# A lower bound for every wave function made of electron pairs in fixed orbitals: three C–H σ bonds of the methyl anion

The methyl anion (CH₃⁻, SMILES [CH3-]). Bond lengths in Å: C–H2, C–H3, C–H4 1.15. We keep 6 electrons in 6 localized RHF/cc-pVDZ orbitals, and freeze the other 4. Filled in the mean field: 1 = σ(C–H2), 2 = σ(C–H3), 3 = σ(C–H4). Empty: 4 = σ*(C–H2), 5 = σ*(C–H3), 6 = σ*(C–H4). Only h_pp and the Coulomb and exchange integrals are kept, as no others matter below.

H = Σ h_pq E_pq + ½ Σ (pq|rs) (E_pq E_rs − δ_qr E_ps), where E_pq = a†_p↑ a_q↑ + a†_p↓ a_q↓. It is defined by these rounded integrals, in units of 5 millihartree, with h_pq = h_qp and (pq|rs) = (qp|rs) = (rs|pq). Any others are zero.
h11 = −485, h22 = −485, h33 = −485, h44 = −349, h55 = −349, h66 = −349
(11|11) = 129, (11|22) = 75, (11|33) = 75, (11|44) = 120, (11|55) = 81, (11|66) = 81, (22|22) = 129, (22|33) = 75, (22|44) = 81, (22|55) = 120, (22|66) = 81, (33|33) = 129, (33|44) = 81, (33|55) = 81, (33|66) = 120, (44|44) = 122, (44|55) = 89, (44|66) = 89, (55|55) = 122, (55|66) = 89, (66|66) = 122
(12|12) = 3, (13|13) = 3, (14|14) = 29, (15|15) = 4, (16|16) = 4, (23|23) = 3, (24|24) = 4, (25|25) = 29, (26|26) = 4, (34|34) = 4, (35|35) = 4, (36|36) = 29, (45|45) = 5, (46|46) = 5, (56|56) = 5

Proved bounds are rounded outwards, the gaps between them come from the printed numbers, and a number after “at most” is rounded up. Means, estimates and other approximate numbers below are rounded one at a time, so a list of them can miss its exact total in the last digit, and one that shows as zero may just be small.

Let E be the lowest energy of 6 electrons among states in which each of these orbitals is either empty or doubly occupied (seniority zero). They include perfect pairing, the antisymmetrized geminal power and pair coupled cluster in these orbitals, so a lower bound on E limits the expectation value of H in any of those wave functions.

## Pairs as hard-core bosons

Let b_p = a_p↓ a_p↑ and N_p = b_p†b_p, which is 0 or 1. The b of different orbitals commute, and b_p b_p† = 1 − N_p. On these states
H = Σ_p (2 h_pp + (pp|pp)) N_p + Σ_{p<q} (4 (pp|qq) − 2 K_pq) N_p N_q + Σ_{p<q} K_pq (b_p†b_q + b_q†b_p),
with K_pq = (pq|pq). Count departures from the mean-field state Φ by x_i = 1 − N_i for its filled orbitals and x_a = N_a for its empty ones. Then the first two sums are
D = −1641 + 253 x1 + 253 x2 + 253 x3 + 478 x4 + 478 x5 + 478 x6 + 294 x1x2 + 294 x1x3 − 422 x1x4 − 316 x1x5 − 316 x1x6 + 294 x2x3 − 316 x2x4 − 422 x2x5 − 316 x2x6 − 316 x3x4 − 316 x3x5 − 422 x3x6 + 346 x4x5 + 346 x4x6 + 346 x5x6

## A trial state

Moving a pair from i to a raises D by some Δ. If that were the only excitation, it would have the amplitude −t, with t = K/(Δ/2 + √(Δ²/4 + K²)), and would lower the energy by K t. These are the main ones.

| i → a | K | Δ | t | K t |
| --- | --- | --- | --- | --- |
| 1 → 4 | 29 | 309 | 0.093 | 2.70 |
| 1 → 5 | 4 | 415 | 0.010 | 0.04 |
| 1 → 6 | 4 | 415 | 0.010 | 0.04 |
| 2 → 4 | 4 | 415 | 0.010 | 0.04 |
| 2 → 5 | 29 | 309 | 0.093 | 2.70 |
| 2 → 6 | 4 | 415 | 0.010 | 0.04 |
| 3 → 4 | 4 | 415 | 0.010 | 0.04 |
| 3 → 5 | 4 | 415 | 0.010 | 0.04 |
| 3 → 6 | 29 | 309 | 0.093 | 2.70 |

Tuning the amplitudes numerically for the lowest energy gives
ψ = exp(−0.09 b4†b1 − 0.01 b5†b1 − 0.01 b6†b1 − 0.01 b4†b2 − 0.09 b5†b2 − 0.01 b6†b2 − 0.01 b4†b3 − 0.01 b5†b3 − 0.09 b6†b3) Φ.
Summing exactly over its 20 configurations gives ⟨x⟩ ≈ (0.008, 0.008, 0.008, 0.008, 0.008, 0.008). D has the mean −1633.304 and the hops −15.918, both rounded up, so E ≤ −1649.22.

## A nearly linear bound on D

The squares will need a positive multiple of each x, so first get rid of most of D's products. They are large, but they are nearly those of the square of the total charge. With y_i = −x_i and y_a = x_a, the sum Σ y is zero, so we may subtract (Σ λ_p y_p)(Σ y). That takes λ_p + λ_q from the coefficient of each y_p y_q, and λ_p from that of x_p, as x² = x. If every y_p y_q had the same coefficient, taking each λ to be half of it would remove them all. In general we tune the λ numerically for the best final bound, together with the bounds on the products that remain. That tuning allows the square of any combination of the b, or of the b†, and not only the simpler squares in the next section. Tuning the λ, with general squares and nothing rounded, reaches a lower bound of about −1649.30 (computed, not proved). With
λ = (147, 147, 147, 173, 173, 173),
D = −1641 + 106 x1 + 106 x2 + 106 x3 + 305 x4 + 305 x5 + 305 x6 − 102 x1x4 + 4 x1x5 + 4 x1x6 + 4 x2x4 − 102 x2x5 + 4 x2x6 + 4 x3x4 + 4 x3x5 − 102 x3x6
Keep each positive product k_ia x_i x_a whose filled and empty orbitals are joined by a hop, and drop the other positive products. Bound each negative one by its own x, using x_p (1 − x_q) ≥ 0:
−102 x1x4 ≥ −51 x1 − 51 x4, −102 x2x5 ≥ −51 x2 − 51 x5, −102 x3x6 ≥ −51 x3 − 51 x6
That leaves
D ≥ −1641 + 55 x1 + 55 x2 + 55 x3 + 254 x4 + 254 x5 + 254 x6 + 4 x1x5 + 4 x1x6 + 4 x2x4 + 4 x2x6 + 4 x3x4 + 4 x3x5

## Squares that vanish to first order

To first order in its amplitudes, a state like ψ is annihilated by B_i = b_i† + Σ_a t_ia b_a† and by B_a = b_a + Σ_i t_ia b_i. Subtract Σ z_p B_p†B_p from H. Subtract the square of b_i†b_a + t_ia too, with the weight k_ia, which uses up a kept product and costs k_ia t_ia². That removes the hop between i and a exactly if t_ia = K_ia/(z_i + z_a + k_ia). The squares of the B also contain z_p x_p + r_p (1 − x_p), where r_p = Σ_q z_q t_pq², which we round up, and the r are what lowers the bound. A hop c between two filled or two empty orbitals becomes a square when |c| (x_p + x_q) is added, so that is taken from the x too. The z should be as large as all this allows. Subtracting μ Σ y trades the filled orbitals' coefficients against the empty ones'. The numerically tuned value μ = 97 leaves room for
z = (148.2, 148.2, 148.2, 149.2, 149.2, 149.2)
B1 = b1† + (29/297.4) b4† + (4/301.4) b5† + (4/301.4) b6†
B2 = b2† + (4/301.4) b4† + (29/297.4) b5† + (4/301.4) b6†
B3 = b3† + (4/301.4) b4† + (4/301.4) b5† + (29/297.4) b6†
B4 = b4 + (29/297.4) b1 + (4/301.4) b2 + (4/301.4) b3
B5 = b5 + (4/301.4) b1 + (29/297.4) b2 + (4/301.4) b3
B6 = b6 + (4/301.4) b1 + (4/301.4) b2 + (29/297.4) b3

The squares' cross terms also change the hops between two filled or two empty orbitals, to c = K_pq − Σ_s z_s t_ps t_qs. The table below adds up their unrounded sizes for each orbital, and rounds up. The c are about
2.59 for 1–2, 2.59 for 1–3, 2.59 for 2–3, 4.59 for 4–5, 4.59 for 4–6, 4.59 for 5–6

| orbital | coefficient of x, with μ | z | r | sizes of its leftover hops | what is left |
| --- | --- | --- | --- | --- | --- |
| 1 | 152 | 148.2 | 1.472 | 5.18 | 0.092 |
| 2 | 152 | 148.2 | 1.472 | 5.18 | 0.092 |
| 3 | 152 | 148.2 | 1.472 | 5.18 | 0.092 |
| 4 | 157 | 149.2 | 1.462 | 9.19 | 0.072 |
| 5 | 157 | 149.2 | 1.462 | 9.19 | 0.072 |
| 6 | 157 | 149.2 | 1.462 | 9.19 | 0.072 |

No leftover is negative. The terms k t² add up to at most 0.005. Hence E ≥ −1641 − 1.472 − 1.472 − 1.472 − 1.462 − 1.462 − 1.462 − 0.005 = −1649.807.

The lower bound is at most 0.59 below the upper bound. Evaluating each nonnegative part in ψ shows where that slack lies.

| part | slack |
| --- | --- |
| the squares for the filled orbitals | 0.04 |
| the squares for the empty orbitals | 0.04 |
| the squares for the leftover hops | 0.44 |
| the squares of the b_i†b_a + t | 0.00 |
| the products that were dropped or bounded | 0.06 |
| the leftover terms in x, and rounding | 0.01 |

## Putting the other hops to work

A hop K between two filled or two empty orbitals was paid for by the plain square of b_p + b_q or its adjoint, which doesn't vanish on ψ. Use the square of B_p + B_q instead. It pays for part of the main hops as well, and should win back up to about K Σ_s (t_ps + t_qs)².

| hop | K | estimated gain |
| --- | --- | --- |
| 1–2 | 3 | 0.08 |
| 1–3 | 3 | 0.08 |
| 2–3 | 3 | 0.08 |
| 4–5 | 5 | 0.13 |
| 4–6 | 5 | 0.13 |
| 5–6 | 5 | 0.13 |

Do this for 1–2, 1–3, 2–3, 4–5, 4–6 and 5–6. So subtract Σ Z_pq B_p†B_q, where the matrix Z has z on its diagonal and these K off it, and is positive definite. The amplitudes must now solve Σ_j Z_ij t_ja + Σ_b t_ib Z_ba + k_ia t_ia = K_ia, and r_p = Σ t_pq Z_qs t_sp. With μ = 99, take
z = (154.6, 154.6, 154.6, 155.6, 155.6, 155.6)
B1 = b1† + 0.093 b4† + 0.0101 b5† + 0.0101 b6†
B2 = b2† + 0.0101 b4† + 0.093 b5† + 0.0101 b6†
B3 = b3† + 0.0101 b4† + 0.0101 b5† + 0.093 b6†
B4 = b4 + 0.093 b1 + 0.0101 b2 + 0.0101 b3
B5 = b5 + 0.0101 b1 + 0.093 b2 + 0.0101 b3
B6 = b6 + 0.0101 b1 + 0.0101 b2 + 0.093 b3

The squares' cross terms also change the hops between two filled or two empty orbitals, to c = K_pq − Z_pq − Σ t_ps Z_su t_uq. The table below adds up their unrounded sizes for each orbital, and rounds up. The c are about
−0.36 for 1–2, −0.36 for 1–3, −0.36 for 2–3, −0.34 for 4–5, −0.34 for 4–6, −0.34 for 5–6

| orbital | coefficient of x, with μ | z | r | sizes of its leftover hops | what is left |
| --- | --- | --- | --- | --- | --- |
| 1 | 154 | 154.6 | 1.398 | 0.73 | 0.068 |
| 2 | 154 | 154.6 | 1.398 | 0.73 | 0.068 |
| 3 | 154 | 154.6 | 1.398 | 0.73 | 0.068 |
| 4 | 155 | 155.6 | 1.381 | 0.68 | 0.101 |
| 5 | 155 | 155.6 | 1.381 | 0.68 | 0.101 |
| 6 | 155 | 155.6 | 1.381 | 0.68 | 0.101 |

No leftover is negative. Rounding the amplitudes leaves hops between filled and empty orbitals whose sizes add up to at most 0.042. The terms k t² add up to at most 0.003. Hence E ≥ −1641 − 1.398 − 1.398 − 1.398 − 1.381 − 1.381 − 1.381 − 0.042 − 0.003 = −1649.382.

The lower bound is at most 0.17 below the upper bound. Evaluating each nonnegative part in ψ shows where that slack lies.

| part | slack |
| --- | --- |
| the squares for the filled orbitals | 0.01 |
| the squares for the empty orbitals | 0.01 |
| the squares for the leftover hops | 0.03 |
| the squares of the b_i†b_a + t | 0.00 |
| the products that were dropped or bounded | 0.06 |
| the leftover terms in x, and rounding | 0.06 |

## Testing a natural-orbital functional

Piris's functional PNOF7 prescribes the means of x_p x_q and b_p†b_q directly, without a wave function. Pair the orbitals as 1–4, 2–5 and 3–6, and let φ_p = √(⟨x_p⟩(1 − ⟨x_p⟩)). The two orbitals of a pair are excited together, with ⟨b_i†b_a⟩ = −φ_i. Orbitals of different pairs are excited independently, and yet have ⟨b_p†b_q⟩ = −φ_p φ_q. With ⟨x⟩ = 0.011, 0.011 and 0.011 for the pairs, which is near its minimum, and 0 for any other orbital, its energy is about −1649.99. That is below the bound, so no paired state has these means, and some part of the proof must be negative for them.

| part | value for PNOF7 |
| --- | --- |
| the squares for the filled orbitals | −0.30 |
| the squares for the empty orbitals | −0.46 |
| the squares for the leftover hops | 0.09 |
| the squares of the b_i†b_a + t | 0.00 |
| the products that were dropped or bounded | 0.00 |
| the leftover terms in x, and rounding | 0.06 |

## Result

So, rounding outwards, −1649.39 ≤ E ≤ −1649.22 is proved for this Hamiltonian. The window is 0.17 wide (about 0.85 millihartree), against the 8.22 by which the upper bound lies below the mean-field determinant. Diagonalizing in floating point gives E ≈ −1649.24, which isn't part of the proof.

# The same method for three C–H σ bonds of the methyl anion with its C–H2, C–H3 and C–H4 bonds stretched to 1.60 Å

The methyl anion (CH₃⁻, SMILES [CH3-]), with its C–H2, C–H3 and C–H4 bonds stretched from 1.15 to 1.60 Å. We keep 6 electrons in 6 localized RHF/cc-pVDZ orbitals, and freeze the other 4. Filled in the mean field: 1 = σ(C–H2), 2 = σ(C–H3), 3 = σ(C–H4). Empty: 4 = σ*(C–H2), 5 = σ*(C–H3), 6 = σ*(C–H4). Only h_pp and the Coulomb and exchange integrals are kept, as no others matter below.

H = Σ h_pq E_pq + ½ Σ (pq|rs) (E_pq E_rs − δ_qr E_ps), where E_pq = a†_p↑ a_q↑ + a†_p↓ a_q↓. It is defined by these rounded integrals, in units of 5 millihartree, with h_pq = h_qp and (pq|rs) = (qp|rs) = (rs|pq). Any others are zero.
h11 = −372, h22 = −372, h33 = −372, h44 = −327, h55 = −327, h66 = −327
(11|11) = 103, (11|22) = 57, (11|33) = 57, (11|44) = 99, (11|55) = 67, (11|66) = 67, (22|22) = 103, (22|33) = 57, (22|44) = 67, (22|55) = 99, (22|66) = 67, (33|33) = 103, (33|44) = 67, (33|55) = 67, (33|66) = 99, (44|44) = 109, (44|55) = 82, (44|66) = 82, (55|55) = 109, (55|66) = 82, (66|66) = 109
(12|12) = 2, (13|13) = 2, (14|14) = 29, (15|15) = 2, (16|16) = 2, (23|23) = 2, (24|24) = 2, (25|25) = 29, (26|26) = 2, (34|34) = 2, (35|35) = 2, (36|36) = 29, (45|45) = 4, (46|46) = 4, (56|56) = 4

Let E be the lowest energy of 6 electrons among states in which each of these orbitals is either empty or doubly occupied (seniority zero).

## Pairs as hard-core bosons

On these states
H = Σ_p (2 h_pp + (pp|pp)) N_p + Σ_{p<q} (4 (pp|qq) − 2 K_pq) N_p N_q + Σ_{p<q} K_pq (b_p†b_q + b_q†b_p),
with K_pq = (pq|pq). Count departures from the mean-field state Φ by x_i = 1 − N_i for its filled orbitals and x_a = N_a for its empty ones. Then the first two sums are
D = −1251 + 193 x1 + 193 x2 + 193 x3 + 321 x4 + 321 x5 + 321 x6 + 224 x1x2 + 224 x1x3 − 338 x1x4 − 264 x1x5 − 264 x1x6 + 224 x2x3 − 264 x2x4 − 338 x2x5 − 264 x2x6 − 264 x3x4 − 264 x3x5 − 338 x3x6 + 320 x4x5 + 320 x4x6 + 320 x5x6

## A trial state

| i → a | K | Δ | t | K t |
| --- | --- | --- | --- | --- |
| 1 → 4 | 29 | 176 | 0.16053 | 4.66 |
| 1 → 5 | 2 | 250 | 0.008 | 0.02 |
| 1 → 6 | 2 | 250 | 0.008 | 0.02 |
| 2 → 4 | 2 | 250 | 0.008 | 0.02 |
| 2 → 5 | 29 | 176 | 0.16053 | 4.66 |
| 2 → 6 | 2 | 250 | 0.008 | 0.02 |
| 3 → 4 | 2 | 250 | 0.008 | 0.02 |
| 3 → 5 | 2 | 250 | 0.008 | 0.02 |
| 3 → 6 | 29 | 176 | 0.16053 | 4.66 |

Tuning the amplitudes numerically for the lowest energy gives
ψ = exp(−0.16 b4†b1 − 0.16 b5†b2 − 0.16 b6†b3) Φ.
Summing exactly over its 8 configurations gives ⟨x⟩ ≈ (0.025, 0.025, 0.025, 0.025, 0.025, 0.025). D has the mean −1237.79 and the hops −27.14, both rounded up, so E ≤ −1264.93.

## A nearly linear bound on D

With y_i = −x_i and y_a = x_a, the sum Σ y is zero, so we may subtract (Σ λ_p y_p)(Σ y). Tuning the λ, with general squares and nothing rounded, reaches a lower bound of about −1265.00 (computed, not proved). With
λ = (112, 112, 112, 160, 160, 160),
D = −1251 + 81 x1 + 81 x2 + 81 x3 + 161 x4 + 161 x5 + 161 x6 − 66 x1x4 + 8 x1x5 + 8 x1x6 + 8 x2x4 − 66 x2x5 + 8 x2x6 + 8 x3x4 + 8 x3x5 − 66 x3x6
Keep each positive product k_ia x_i x_a whose filled and empty orbitals are joined by a hop, and drop the other positive products. Bound each negative one by its own x, using x_p (1 − x_q) ≥ 0:
−66 x1x4 ≥ −33 x1 − 33 x4, −66 x2x5 ≥ −33 x2 − 33 x5, −66 x3x6 ≥ −33 x3 − 33 x6
That leaves
D ≥ −1251 + 48 x1 + 48 x2 + 48 x3 + 128 x4 + 128 x5 + 128 x6 + 8 x1x5 + 8 x1x6 + 8 x2x4 + 8 x2x6 + 8 x3x4 + 8 x3x5

## Squares that vanish to first order

Subtract Σ z_p B_p†B_p from H. Subtract the square of b_i†b_a + t_ia too, with the weight k_ia, which uses up a kept product and costs k_ia t_ia². That removes the hop between i and a exactly if t_ia = K_ia/(z_i + z_a + k_ia). The numerically tuned value μ = 38 leaves room for
z = (85.1, 85.1, 85.1, 85.1, 85.1, 85.1)
B1 = b1† + (29/170.2) b4† + (2/178.2) b5† + (2/178.2) b6†
B2 = b2† + (2/178.2) b4† + (29/170.2) b5† + (2/178.2) b6†
B3 = b3† + (2/178.2) b4† + (2/178.2) b5† + (29/170.2) b6†
B4 = b4 + (29/170.2) b1 + (2/178.2) b2 + (2/178.2) b3
B5 = b5 + (2/178.2) b1 + (29/170.2) b2 + (2/178.2) b3
B6 = b6 + (2/178.2) b1 + (2/178.2) b2 + (29/170.2) b3

The squares' cross terms also change the hops between two filled or two empty orbitals, to c = K_pq − Σ_s z_s t_ps t_qs. The table below adds up their unrounded sizes for each orbital, and rounds up. The c are about
1.66 for 1–2, 1.66 for 1–3, 1.66 for 2–3, 3.66 for 4–5, 3.66 for 4–6, 3.66 for 5–6

| orbital | coefficient of x, with μ | z | r | sizes of its leftover hops | what is left |
| --- | --- | --- | --- | --- | --- |
| 1 | 86 | 85.1 | 2.493 | 3.33 | 0.063 |
| 2 | 86 | 85.1 | 2.493 | 3.33 | 0.063 |
| 3 | 86 | 85.1 | 2.493 | 3.33 | 0.063 |
| 4 | 90 | 85.1 | 2.493 | 7.33 | 0.063 |
| 5 | 90 | 85.1 | 2.493 | 7.33 | 0.063 |
| 6 | 90 | 85.1 | 2.493 | 7.33 | 0.063 |

No leftover is negative. The terms k t² add up to at most 0.007. Hence E ≥ −1251 − 2.493 − 2.493 − 2.493 − 2.493 − 2.493 − 2.493 − 0.007 = −1265.965.

The lower bound is at most 1.04 below the upper bound.

| part | slack |
| --- | --- |
| the squares for the filled orbitals | 0.09 |
| the squares for the empty orbitals | 0.09 |
| the squares for the leftover hops | 0.80 |
| the squares of the b_i†b_a + t | 0.04 |
| the products that were dropped or bounded | 0.00 |
| the leftover terms in x, and rounding | 0.02 |

## Putting the other hops to work

A hop K between two filled or two empty orbitals was paid for by the plain square of b_p + b_q or its adjoint, which doesn't vanish on ψ. Use the square of B_p + B_q instead.

| hop | K | estimated gain |
| --- | --- | --- |
| 1–2 | 2 | 0.13 |
| 1–3 | 2 | 0.13 |
| 2–3 | 2 | 0.13 |
| 4–5 | 4 | 0.27 |
| 4–6 | 4 | 0.27 |
| 5–6 | 4 | 0.27 |

Do this for 1–2, 1–3, 2–3, 4–5, 4–6 and 5–6. So subtract Σ Z_pq B_p†B_q, where the matrix Z has z on its diagonal and these K off it, and is positive definite. The amplitudes must now solve Σ_j Z_ij t_ja + Σ_b t_ib Z_ba + k_ia t_ia = K_ia, and r_p = Σ t_pq Z_qs t_sp. With μ = 40, take
z = (89.7, 89.7, 89.7, 89.8, 89.8, 89.8)
B1 = b1† + 0.1612 b4† + 0.0053 b5† + 0.0053 b6†
B2 = b2† + 0.0053 b4† + 0.1612 b5† + 0.0053 b6†
B3 = b3† + 0.0053 b4† + 0.0053 b5† + 0.1612 b6†
B4 = b4 + 0.1612 b1 + 0.0053 b2 + 0.0053 b3
B5 = b5 + 0.0053 b1 + 0.1612 b2 + 0.0053 b3
B6 = b6 + 0.0053 b1 + 0.0053 b2 + 0.1612 b3

The squares' cross terms also change the hops between two filled or two empty orbitals, to c = K_pq − Z_pq − Σ t_ps Z_su t_uq. The table below adds up their unrounded sizes for each orbital, and rounds up. The c are about
−0.27 for 1–2, −0.27 for 1–3, −0.27 for 2–3, −0.21 for 4–5, −0.21 for 4–6, −0.21 for 5–6

| orbital | coefficient of x, with μ | z | r | sizes of its leftover hops | what is left |
| --- | --- | --- | --- | --- | --- |
| 1 | 88 | 89.7 | 2.353 | 0.54 | 0.113 |
| 2 | 88 | 89.7 | 2.353 | 0.54 | 0.113 |
| 3 | 88 | 89.7 | 2.353 | 0.54 | 0.113 |
| 4 | 88 | 89.8 | 2.343 | 0.43 | 0.113 |
| 5 | 88 | 89.8 | 2.343 | 0.43 | 0.113 |
| 6 | 88 | 89.8 | 2.343 | 0.43 | 0.113 |

No leftover is negative. Rounding the amplitudes leaves hops between filled and empty orbitals whose sizes add up to at most 0.047. The terms k t² add up to at most 0.002. Hence E ≥ −1251 − 2.353 − 2.353 − 2.353 − 2.343 − 2.343 − 2.343 − 0.047 − 0.002 = −1265.137.

The lower bound is at most 0.21 below the upper bound.

| part | slack |
| --- | --- |
| the squares for the filled orbitals | 0.02 |
| the squares for the empty orbitals | 0.02 |
| the squares for the leftover hops | 0.07 |
| the squares of the b_i†b_a + t | 0.03 |
| the products that were dropped or bounded | 0.00 |
| the leftover terms in x, and rounding | 0.07 |

## Testing a natural-orbital functional

Piris's functional PNOF7 prescribes the means of x_p x_q and b_p†b_q directly, without a wave function. Pair the orbitals as 1–4, 2–5 and 3–6, and let φ_p = √(⟨x_p⟩(1 − ⟨x_p⟩)). With ⟨x⟩ = 0.031, 0.031 and 0.031 for the pairs, which is near its minimum, and 0 for any other orbital, its energy is about −1266.55. That is below the bound, so no paired state has these means, and some part of the proof must be negative for them.

| part | value for PNOF7 |
| --- | --- |
| the squares for the filled orbitals | −0.60 |
| the squares for the empty orbitals | −1.09 |
| the squares for the leftover hops | 0.18 |
| the squares of the b_i†b_a + t | 0.03 |
| the products that were dropped or bounded | 0.00 |
| the leftover terms in x, and rounding | 0.07 |

## Result

So, rounding outwards, −1265.14 ≤ E ≤ −1264.93 is proved for this Hamiltonian. The window is 0.21 wide (about 1.1 millihartree), against the 13.93 by which the upper bound lies below the mean-field determinant. Diagonalizing in floating point gives E ≈ −1264.96, which isn't part of the proof.

# The same method for three C–H σ bonds of the methyl anion with its C–H2, C–H3 and C–H4 bonds stretched to 1.95 Å

The methyl anion (CH₃⁻, SMILES [CH3-]), with its C–H2, C–H3 and C–H4 bonds stretched from 1.15 to 1.95 Å. We keep 6 electrons in 6 localized RHF/cc-pVDZ orbitals, and freeze the other 4. Filled in the mean field: 1 = σ(C–H2), 2 = σ(C–H3), 3 = σ(C–H4). Empty: 4 = σ*(C–H2), 5 = σ*(C–H3), 6 = σ*(C–H4). Only h_pp and the Coulomb and exchange integrals are kept, as no others matter below.

H = Σ h_pq E_pq + ½ Σ (pq|rs) (E_pq E_rs − δ_qr E_ps), where E_pq = a†_p↑ a_q↑ + a†_p↓ a_q↓. It is defined by these rounded integrals, in units of 5 millihartree, with h_pq = h_qp and (pq|rs) = (qp|rs) = (rs|pq). Any others are zero.
h11 = −315, h22 = −315, h33 = −315, h44 = −306, h55 = −306, h66 = −306
(11|11) = 92, (11|22) = 48, (11|33) = 48, (11|44) = 87, (11|55) = 59, (11|66) = 59, (22|22) = 92, (22|33) = 48, (22|44) = 59, (22|55) = 87, (22|66) = 59, (33|33) = 92, (33|44) = 59, (33|55) = 59, (33|66) = 87, (44|44) = 101, (44|55) = 78, (44|66) = 78, (55|55) = 101, (55|66) = 78, (66|66) = 101
(12|12) = 1, (13|13) = 1, (14|14) = 29, (15|15) = 2, (16|16) = 2, (23|23) = 1, (24|24) = 2, (25|25) = 29, (26|26) = 2, (34|34) = 2, (35|35) = 2, (36|36) = 29, (45|45) = 4, (46|46) = 4, (56|56) = 4

Let E be the lowest energy of 6 electrons among states in which each of these orbitals is either empty or doubly occupied (seniority zero).

## Pairs as hard-core bosons

On these states
H = Σ_p (2 h_pp + (pp|pp)) N_p + Σ_{p<q} (4 (pp|qq) − 2 K_pq) N_p N_q + Σ_{p<q} K_pq (b_p†b_q + b_q†b_p),
with K_pq = (pq|pq). Count departures from the mean-field state Φ by x_i = 1 − N_i for its filled orbitals and x_a = N_a for its empty ones. Then the first two sums are
D = −1044 + 158 x1 + 158 x2 + 158 x3 + 243 x4 + 243 x5 + 243 x6 + 190 x1x2 + 190 x1x3 − 290 x1x4 − 232 x1x5 − 232 x1x6 + 190 x2x3 − 232 x2x4 − 290 x2x5 − 232 x2x6 − 232 x3x4 − 232 x3x5 − 290 x3x6 + 304 x4x5 + 304 x4x6 + 304 x5x6

## A trial state

| i → a | K | Δ | t | K t |
| --- | --- | --- | --- | --- |
| 1 → 4 | 29 | 111 | 0.2455 | 7.12 |
| 1 → 5 | 2 | 169 | 0.012 | 0.02 |
| 1 → 6 | 2 | 169 | 0.012 | 0.02 |
| 2 → 4 | 2 | 169 | 0.012 | 0.02 |
| 2 → 5 | 29 | 111 | 0.2455 | 7.12 |
| 2 → 6 | 2 | 169 | 0.012 | 0.02 |
| 3 → 4 | 2 | 169 | 0.012 | 0.02 |
| 3 → 5 | 2 | 169 | 0.012 | 0.02 |
| 3 → 6 | 29 | 111 | 0.2455 | 7.12 |

Tuning the amplitudes numerically for the lowest energy gives
ψ = exp(−0.24 b4†b1 − 0.24 b5†b2 − 0.24 b6†b3) Φ.
Summing exactly over its 8 configurations gives ⟨x⟩ ≈ (0.054, 0.054, 0.054, 0.054, 0.054, 0.054). D has the mean −1025.596 and the hops −39.485, both rounded up, so E ≤ −1065.08.

## A nearly linear bound on D

With y_i = −x_i and y_a = x_a, the sum Σ y is zero, so we may subtract (Σ λ_p y_p)(Σ y). Tuning the λ, with general squares and nothing rounded, reaches a lower bound of about −1065.40 (computed, not proved). With
λ = (95, 95, 95, 152, 152, 152),
D = −1044 + 63 x1 + 63 x2 + 63 x3 + 91 x4 + 91 x5 + 91 x6 − 43 x1x4 + 15 x1x5 + 15 x1x6 + 15 x2x4 − 43 x2x5 + 15 x2x6 + 15 x3x4 + 15 x3x5 − 43 x3x6
Keep each positive product k_ia x_i x_a whose filled and empty orbitals are joined by a hop, and drop the other positive products. Bound each negative one by its own x, using x_p (1 − x_q) ≥ 0:
−43 x1x4 ≥ −22 x1 − 21 x4, −43 x2x5 ≥ −22 x2 − 21 x5, −43 x3x6 ≥ −22 x3 − 21 x6
That leaves
D ≥ −1044 + 41 x1 + 41 x2 + 41 x3 + 70 x4 + 70 x5 + 70 x6 + 15 x1x5 + 15 x1x6 + 15 x2x4 + 15 x2x6 + 15 x3x4 + 15 x3x5

## Squares that vanish to first order

Subtract Σ z_p B_p†B_p from H. Subtract the square of b_i†b_a + t_ia too, with the weight k_ia, which uses up a kept product and costs k_ia t_ia². That removes the hop between i and a exactly if t_ia = K_ia/(z_i + z_a + k_ia). The numerically tuned value μ = 12 leaves room for
z = (55.7, 55.7, 55.7, 54.7, 54.7, 54.7)
B1 = b1† + (29/110.4) b4† + (2/125.4) b5† + (2/125.4) b6†
B2 = b2† + (2/125.4) b4† + (29/110.4) b5† + (2/125.4) b6†
B3 = b3† + (2/125.4) b4† + (2/125.4) b5† + (29/110.4) b6†
B4 = b4 + (29/110.4) b1 + (2/125.4) b2 + (2/125.4) b3
B5 = b5 + (2/125.4) b1 + (29/110.4) b2 + (2/125.4) b3
B6 = b6 + (2/125.4) b1 + (2/125.4) b2 + (29/110.4) b3

The squares' cross terms also change the hops between two filled or two empty orbitals, to c = K_pq − Σ_s z_s t_ps t_qs. The table below adds up their unrounded sizes for each orbital, and rounds up. The c are about
0.53 for 1–2, 0.53 for 1–3, 0.53 for 2–3, 3.52 for 4–5, 3.52 for 4–6, 3.52 for 5–6

| orbital | coefficient of x, with μ | z | r | sizes of its leftover hops | what is left |
| --- | --- | --- | --- | --- | --- |
| 1 | 53 | 55.7 | 3.803 | 1.06 | 0.043 |
| 2 | 53 | 55.7 | 3.803 | 1.06 | 0.043 |
| 3 | 53 | 55.7 | 3.803 | 1.06 | 0.043 |
| 4 | 58 | 54.7 | 3.872 | 7.04 | 0.132 |
| 5 | 58 | 54.7 | 3.872 | 7.04 | 0.132 |
| 6 | 58 | 54.7 | 3.872 | 7.04 | 0.132 |

No leftover is negative. The terms k t² add up to at most 0.023. Hence E ≥ −1044 − 3.803 − 3.803 − 3.803 − 3.872 − 3.872 − 3.872 − 0.023 = −1067.048.

The lower bound is at most 1.97 below the upper bound.

| part | slack |
| --- | --- |
| the squares for the filled orbitals | 0.16 |
| the squares for the empty orbitals | 0.16 |
| the squares for the leftover hops | 1.32 |
| the squares of the b_i†b_a + t | 0.29 |
| the products that were dropped or bounded | 0.00 |
| the leftover terms in x, and rounding | 0.03 |
| rounding of the total and of the rows above | 0.01 |

## Putting the other hops to work

A hop K between two filled or two empty orbitals was paid for by the plain square of b_p + b_q or its adjoint, which doesn't vanish on ψ. Use the square of B_p + B_q instead.

| hop | K | estimated gain |
| --- | --- | --- |
| 1–2 | 1 | 0.16 |
| 1–3 | 1 | 0.16 |
| 2–3 | 1 | 0.16 |
| 4–5 | 4 | 0.63 |
| 4–6 | 4 | 0.63 |
| 5–6 | 4 | 0.63 |

Do this for 1–2, 1–3, 2–3, 4–5, 4–6 and 5–6. So subtract Σ Z_pq B_p†B_q, where the matrix Z has z on its diagonal and these K off it, and is positive definite. The amplitudes must now solve Σ_j Z_ij t_ja + Σ_b t_ib Z_ba + k_ia t_ia = K_ia, and r_p = Σ t_pq Z_qs t_sp. With μ = 14, take
z = (57.7, 57.7, 57.7, 59, 59, 59)
B1 = b1† + 0.248 b4† + 0.0056 b5† + 0.0056 b6†
B2 = b2† + 0.0056 b4† + 0.248 b5† + 0.0056 b6†
B3 = b3† + 0.0056 b4† + 0.0056 b5† + 0.248 b6†
B4 = b4 + 0.248 b1 + 0.0056 b2 + 0.0056 b3
B5 = b5 + 0.0056 b1 + 0.248 b2 + 0.0056 b3
B6 = b6 + 0.0056 b1 + 0.0056 b2 + 0.248 b3

The squares' cross terms also change the hops between two filled or two empty orbitals, to c = K_pq − Z_pq − Σ t_ps Z_su t_uq. The table below adds up their unrounded sizes for each orbital, and rounds up. The c are about
−0.42 for 1–2, −0.42 for 1–3, −0.42 for 2–3, −0.23 for 4–5, −0.23 for 4–6, −0.23 for 5–6

| orbital | coefficient of x, with μ | z | r | sizes of its leftover hops | what is left |
| --- | --- | --- | --- | --- | --- |
| 1 | 55 | 57.7 | 3.655 | 0.85 | 0.105 |
| 2 | 55 | 57.7 | 3.655 | 0.85 | 0.105 |
| 3 | 55 | 57.7 | 3.655 | 0.85 | 0.105 |
| 4 | 56 | 59 | 3.559 | 0.46 | 0.099 |
| 5 | 56 | 59 | 3.559 | 0.46 | 0.099 |
| 6 | 56 | 59 | 3.559 | 0.46 | 0.099 |

No leftover is negative. Rounding the amplitudes leaves hops between filled and empty orbitals whose sizes add up to at most 0.041. The terms k t² add up to at most 0.003. Hence E ≥ −1044 − 3.655 − 3.655 − 3.655 − 3.559 − 3.559 − 3.559 − 0.041 − 0.003 = −1065.686.

The lower bound is at most 0.61 below the upper bound.

| part | slack |
| --- | --- |
| the squares for the filled orbitals | 0.02 |
| the squares for the empty orbitals | 0.02 |
| the squares for the leftover hops | 0.21 |
| the squares of the b_i†b_a + t | 0.27 |
| the products that were dropped or bounded | 0.00 |
| the leftover terms in x, and rounding | 0.08 |
| rounding of the total and of the rows above | 0.01 |

## Testing a natural-orbital functional

Piris's functional PNOF7 prescribes the means of x_p x_q and b_p†b_q directly, without a wave function. Pair the orbitals as 1–4, 2–5 and 3–6, and let φ_p = √(⟨x_p⟩(1 − ⟨x_p⟩)). With ⟨x⟩ = 0.068, 0.068 and 0.068 for the pairs, which is near its minimum, and 0 for any other orbital, its energy is about −1068.17. That is below the bound, so no paired state has these means, and some part of the proof must be negative for them.

| part | value for PNOF7 |
| --- | --- |
| the squares for the filled orbitals | −0.82 |
| the squares for the empty orbitals | −2.62 |
| the squares for the leftover hops | 0.51 |
| the squares of the b_i†b_a + t | 0.36 |
| the products that were dropped or bounded | 0.00 |
| the leftover terms in x, and rounding | 0.09 |

## Result

So, rounding outwards, −1065.69 ≤ E ≤ −1065.08 is proved for this Hamiltonian. The window is 0.61 wide (about 3.1 millihartree), against the 21.08 by which the upper bound lies below the mean-field determinant. Diagonalizing in floating point gives E ≈ −1065.13, which isn't part of the proof.